39 particles with the Coulomb repulsion 1/r in a periodic 2D cell

39 identical classical particles lie in a periodic cell of area 39, which is a 1 : √2 rectangle. They and their images interact by v(r) = 1/r, in a uniform neutralizing background. Enclose e₀, the least value of the energy per particle e.

Bounds, including those on the frustration, are rounded outwards (lower ones down, upper ones up) after allowing for numerical error, which can move even a round value. Gaps come from the printed bounds.

The edges are 5.251, 7.427, and the wave exp(2πik·x) with indices (n₁ n₂) has k² = q/55.154, where q = 2n₁² + n₂². Take Ewald's split v = s + w with s = erfc(√π r)/r, and let a hat denote the Fourier transform. Then e = b + ½ Σ s(r) + ½ Σ m ŵ(k). The first sum is over a particle's partners and images, averaged over particles, and the second over k ≠ 0, with m = |Σ exp(2πik·x)|²/1521. The constant is b = [−ŝ(0) − w(0)]/2 = −2. Both sums are nonnegative, so e₀ ≥ −2.0001.

A Bravais lattice fits if its reciprocal basis has integer indices with determinant ±39. The best found are:
basis | q | first three r (partners) | ½ Σ s | ½ Σ m ŵ | e, at most
(3 6) (3 −7) | 54, 67 | 0.989 (2), 1.102 (2), 1.15 (2) | 0.021894 | 0.021894 | −1.95621
(3 6) (5 −3) | 54, 59 | 0.989 (2), 1.034 (2), 1.27 (2) | 0.023672 | 0.023672 | −1.95265
(1 7) (5 −4) | 51, 66 | 0.962 (2), 1.094 (2), 1.212 (2) | 0.024141 | 0.024141 | −1.95171
(3 −6) (4 5) | 54, 57 | 0.989 (2), 1.017 (2), 1.34 (2) | 0.02463 | 0.02463 | −1.95074
None of 304 numerical descents beats the first.

Following Delsarte and Yudin, move a function g(x) = Σ g_k cos(2πk·x)/39 from the first sum to the second. Both stay nonnegative if g lies below s summed over images and g_k ≥ −ŵ(k), and the bound rises by [g₀ − g(0)]/2. Linear programs find g, and Taylor bounds on boxes prove the inequality. Gaps are relative to the 0.0438 between b and the upper bound. Unused waves have g_k = 0, so their ½ Σ m ŵ is dropped, which is listed for the best trial on the same scale. The relaxed (dual) optimum can give an unused wave an impossible m ≤ −0.002, and the first with k² < 5.5 is named.
q up to | waves | lower bound | gap | dropped | violated | seconds
18 | 42 | −1.9959 | 91% | 50% | m(3 1) = −0.26 | 0.1
36 | 84 | −1.9843 | 64% | 50% | m(1 6) = −0.33 | 0.3
59 | 136 | −1.9802 | 55% | 20% | m(2 8) = −0.060 | 0.6
123 | 276 | −1.96043 | 9.6% | under 0.1% | m(2 11) = −0.13 | 1.0
179 | 408 | −1.96012 | 8.9% | under 0.1% | m(8 8) = −0.014 | 1.7
278 | 618 | −1.96008 | 8.8% | under 0.1% | m(9 11) = −0.015 | 3.2
So −1.96008 ≤ e₀ ≤ −1.95621.

Some waves of the best certificate, with m averaged over those related by symmetry (uncertified; 0 means zero within the solvers' tolerance):
indices | number | q | k | ŵ | ŵ + g_k | m, relaxed | m, trial
(0 1) | 2 | 1 | 0.135 | 5.46 | 5.48 | 0 | 0
(1 0) | 2 | 2 | 0.190 | 3.32 | 3.33 | 0 | 0
(1 1) | 4 | 3 | 0.233 | 2.40 | 2.40 | 0 | 0
(0 7) | 2 | 49 | 0.943 | 0.0193 | 0.0021 | 0 | 0
(5 0) | 2 | 50 | 0.952 | 0.0179 | 0.0018 | 0 | 0
(1 7) | 4 | 51 | 0.962 | 0.0166 | 0.0017 | 0 | 0
(5 1) | 4 | 51 | 0.962 | 0.0166 | 0.0010 | 0 | 0
(3 6) | 4 | 54 | 0.989 | 0.0133 | 0.00039 | 0 | 0.50
(5 2) | 4 | 54 | 0.989 | 0.0133 | 0 | 0.0060 | 0
(2 7) | 4 | 57 | 1.017 | 0.0107 | 0 | 0.015 | 0
(4 5) | 4 | 57 | 1.017 | 0.0107 | 0 | 0.14 | 0
(5 3) | 4 | 59 | 1.034 | 0.00921 | 0 | 0.14 | 0
(0 8) | 2 | 64 | 1.077 | 0.00643 | 0 | 0.71 | 0
(1 8) | 4 | 66 | 1.094 | 0.00558 | 0 | 0.12 | 0
(5 4) | 4 | 66 | 1.094 | 0.00558 | 0 | 0.68 | 0
(3 7) | 4 | 67 | 1.102 | 0.00520 | 0 | 0.026 | 0.50
(4 6) | 4 | 68 | 1.110 | 0.00485 | 0 | 0.0036 | 0
(2 8) | 4 | 72 | 1.143 | 0.00366 | 0.00038 | 0 | 0
(6 0) | 2 | 72 | 1.143 | 0.00366 | 0 | 0.030 | 0
(6 1) | 4 | 73 | 1.150 | 0.00342 | 0 | 0.0068 | 0.50
Over all waves, and from unrounded values, the trial's ½ Σ (ŵ + g_k) m is 13% of the gap, with 10% from (3 6), and its pairs' s − g is the rest.

The infinite triangular crystal has e = −1.960516. This cell provably frustrates it, by between 0.00043 and 0.0044 per particle.